Temple and Lehmann bounds for the attractive Hellmann potential in the g wave

In the continuum in three dimensions, H = −½∇² + V(r) in atomic units, with V(r) = −(1 + 4e^(−r))/r. Bound the lowest level E with ℓ = 4, using N-term polynomials in r times r⁵ e^(−0.2r) or in r² times r⁵ e^(−0.0035r²) as reduced radial functions. Errors are relative to the binding energy.

Bounds are rounded outwards (lower ones down, upper ones up), and Temple's parameter ρ is rounded down. Errors and the gap come from the printed numbers.

Temple's bound, E ≥ ⟨H⟩ − σ²/(ρ − ⟨H⟩) with σ² = ⟨H²⟩ − ⟨H⟩², follows from (H − E)(H − ρ) ≥ 0. It needs a ρ above ⟨H⟩ and no higher than the rest of this sector's spectrum. Interval arithmetic shows V + 10/r² ≥ −0.011676 + 0.0031782192/sinh²(0.031r) − 0.0300199102 sech²(0.031r). That Pöschl–Teller potential, a constant plus ½[α²s(s − 1)/sinh²(αr) − α²b(b + 1) sech²(αr)] with α = 0.031, s = 3.12 and b = 7.42, adds ½[−α²(b − s − 2n)²] to that constant for n nodes. It therefore has its second level at −0.011676 + ½[−(0.031·2.3)²] ≈ −0.014218, so take ρ = −0.0143. For reference, node counting gives −0.0200005869 < E < −0.0200005868. The tables give the N-term Ritz upper bound, that state's variance and Temple bound, and Lehmann's lower bound. Brackets give errors from the middle of the node count's interval.

For u = r⁵ e^(−0.2r), Hu/u = −0.02 − 4e^(−r)/r. ⟨e^(−r)/r⟩ = 1024/7061881225 ≈ 1.4500385×10⁻⁷, so ⟨H⟩ ≈ −0.020000580015. The square is 0.0004 + 0.16e^(−r)/r + 16e^(−2r)/r², so ⟨H²⟩ ≈ 0.00040000000000 + 0.00000002320062 + 0.00000000282251 ≈ 0.00040002602313 and σ² ≈ 2.8222×10⁻⁹. Temple subtracts (2.8222×10⁻⁹)/0.0057006 ≈ 4.951×10⁻⁷.
With u normalized and ru added, the matrices of 1, H and H² are S ≈ [[1, 27.5], [27.5, 825]], H ≈ [[−0.0200006, −0.550004], [−0.550004, −16]] and G ≈ [[0.000400026, 0.0110005], [0.0110005, 0.31445]]. From the unrounded entries, Ritz's equation is λ² + 0.0327313920λ + 0.000254623622 ≈ 0. Lehmann's bound, the best Temple bound in the span, is the root below ρ of det(G − ρH − λ(H − ρS)), here λ² + 0.0253262962λ + 0.000106510213 ≈ 0.
N | Ritz | its σ² | its Temple bound | Lehmann
1 | −0.0200005800 (0.000034%) | 2.82×10⁻⁹ | −0.02000108 (0.0025%) | −0.02000108 (0.0025%)
2 | −0.0200005802 (0.000033%) | 2.81×10⁻⁹ | −0.02000108 (0.0025%) | −0.02000108 (0.0025%)
3 | −0.0200005805 (0.000032%) | 2.78×10⁻⁹ | −0.02000107 (0.0024%) | −0.02000106 (0.0024%)
4 | −0.0200005810 (0.000029%) | 2.72×10⁻⁹ | −0.02000106 (0.0024%) | −0.02000105 (0.0023%)
6 | −0.0200005821 (0.000024%) | 2.48×10⁻⁹ | −0.02000102 (0.0022%) | −0.02000099 (0.0020%)
8 | −0.0200005833 (0.000018%) | 2.08×10⁻⁹ | −0.02000095 (0.0018%) | −0.02000091 (0.0016%)
At N = 8 (70 ms), the Ritz state's innermost 1% of probability carries 99% of σ², and its outermost 1% carries under 1%. The node count's ρ = −0.01389 would take Lehmann's bound to −0.02000077 (0.00092%).

For u = r⁵ e^(−0.0035r²), Hu/u = −1/r + 0.0385 − 0.0000245r² − 4e^(−r)/r. ⟨1/r⟩ = 64√70/(7875√π) ≈ 0.0383622, ⟨r²⟩ = 5500/7 ≈ 785.714 and ⟨e^(−r)/r⟩ ≈ 9.96041×10⁻⁹, so ⟨H⟩ ≈ −0.0191122. The square is 1/r² − 0.077/r + 0.00148225 + 0.000049r − 0.0000018865r² + 0.00000000060025r⁴ + 8e^(−r)/r² − 0.308e^(−r)/r + 0.000196r e^(−r) + 16e^(−2r)/r², so ⟨H²⟩ ≈ 0.001555556 − 0.002953889 + 0.001482250 + 0.001342677 − 0.001482250 + 0.000437938 + 0.000000010 − 0.000000003 + 2×10⁻¹⁰ + 6×10⁻¹¹ ≈ 0.00038229 and σ² ≈ 0.00001701. Temple subtracts 0.00001701/0.004812 ≈ 0.003535.
Adding r²u gives S ≈ [[1, 785.714], [785.714, 729592]], H ≈ [[−0.0191122, −15.0266], [−15.0266, −12978.1]] and G ≈ [[0.000382288, 0.298277], [0.298277, 249.789]]. From the unrounded entries, Ritz's equation is λ² + 0.0294809λ + 0.000198167 ≈ 0. Lehmann's is λ² + 0.0216511λ − 0.0000197167 ≈ 0.
N | Ritz | its σ² | its Temple bound | Lehmann
1 | −0.01911 (4.5%) | 0.0000170 | −0.0227 (13%) | −0.0227 (13%)
2 | −0.01911 (4.5%) | 0.0000170 | −0.0227 (13%) | −0.0226 (13%)
3 | −0.01978 (1.1%) | 8.19×10⁻⁶ | −0.0213 (6.5%) | −0.02082 (4.1%)
4 | −0.01979 (1.1%) | 7.99×10⁻⁶ | −0.0213 (6.5%) | −0.02081 (4.0%)
6 | −0.019932 (0.34%) | 4.41×10⁻⁶ | −0.02072 (3.6%) | −0.02041 (2.0%)
8 | −0.019972 (0.14%) | 2.62×10⁻⁶ | −0.02044 (2.2%) | −0.02025 (1.2%)
At N = 8 (1.7 s), the Ritz state's innermost 1% of probability carries 63% of σ², and its outermost 1% carries 4%.

With ρ = −0.0143, the tables give at best −0.02000091 ≤ E ≤ −0.0200005833, a gap of 0.0016%.